A renormalized lower bound for the cluster–Ising chain in a field

Each site n ∈ ℤ has a spin ½, with Pauli matrices Xₙ, Yₙ, Zₙ, and

H = Σₙ [−XₙZₙ₊₁Xₙ₊₂ − 1.5 XₙXₙ₊₁ − 0.75 Zₙ].

Bound the ground-state energy per site, e, by consistent marginals that a matrix-product tensor compresses.

Bounds are rounded outwards (lower ones down, upper ones up). Gaps come from the printed numbers.

Take the matrix-product state with A(↑) = [[20, −3], [3, −8]] and A(↓) = [[13, 5], [−5, 7]]. On the entries 11, 12, 22 of a symmetric M, its transfer map M → ΣAMAᵀ is [[569, 10, 34], [−5, −103, 59], [34, −118, 113]], with leading eigenvalue 571.52. Contracting with the left and right fixed points [[0.931, 0.001], [0.001, 0.069]] and [[0.931, −0.001], [−0.001, 0.069]] (shown rounded) gives ⟨XₙZₙ₊₁Xₙ₊₂⟩ = 0.4351, ⟨XₙXₙ₊₁⟩ = 0.7942 and ⟨Zₙ⟩ = 0.3987, so e ≤ −1.9254. Bond dimension χ = 16 gives e ≤ −1.925568. The best product state found has −1.896452, which puts the correlation energy at about 0.029116. Gaps to −1.925568, in brackets below, are fractions of that.

Minimizing the energy over density matrices of a window whose left and right marginals agree gives e ≥ −1.953 on 3 sites (94%), −1.948 on 4 (77%), −1.9297 on 5 (14%), −1.9284 on 6 (9.7%), −1.92634 on 7 (2.7%) and −1.92601 on 8 (1.5%), the last in 14 s.

Beyond six sites, keep only ω = (1⊗W⊗1)ρ(1⊗W⊗1)ᵀ, of side 4χ², where W sends the inner spins to the product of their matrices: ↑↑ → [[391, −36], [36, 55]], ↑↓ → [[275, 79], [79, −41]], ↓↑ → [[275, −79], [−79, −41]], ↓↓ → [[144, 100], [−100, 24]], and so on. If R and L multiply in one more spin's matrix on the right and on the left, the next length's ω′ ⪰ 0 has tr_right ω′ = (1⊗R)ω(1⊗R)ᵀ and tr_left ω′ = (L⊗1)ω(L⊗1)ᵀ. The state is also averaged over the rotation by π about z, which the six-site ρ must respect. The true state meets all these conditions whatever the tensor, so each entry below is a lower bound on e. A column ends when it stalls, closes the gap or grows costly.

sites | side of ρ | the tensor above | a χ = 3 tensor with energy −1.925567 | a χ = 4 tensor with energy −1.925568
8 | 256 | −1.92601 (1.5%), 0.1 s | −1.92601 (1.5%), 0.5 s | −1.92601 (1.5%), 3 s
12 | 4096 | −1.925621 (0.18%), 0.3 s | −1.925601 (0.11%), 2 s | −1.925585 (0.058%), 14 s
16 | 65536 | −1.925610 (0.14%), 0.5 s | −1.925589 (0.072%), 3 s | −1.925570 (0.0069%), 23 s
24 | 2²⁴ | −1.925610 (0.14%), 0.8 s | −1.925588 (0.069%), 5 s | not run

Compression leaves a gap of 0.000002 at best in this table, 221 times smaller than the 0.000442 of eight full sites. A random χ = 2 tensor gives −1.9268 (4.2%) on 12 sites. Altogether −1.925570 ≤ e ≤ −1.925568. The lower bound comes from the table's entry for 16 sites and χ = 4, and the upper from the state with χ = 16, by separate certificates that are not printed.

uncertified mean | optimum on 16 sites, χ = 4 | a trial state of large χ
XₙZₙ₊₁Xₙ₊₂ | 0.4311 | 0.4311
XₙXₙ₊₁ | 0.7951 | 0.7951
Zₙ | 0.4024 | 0.4024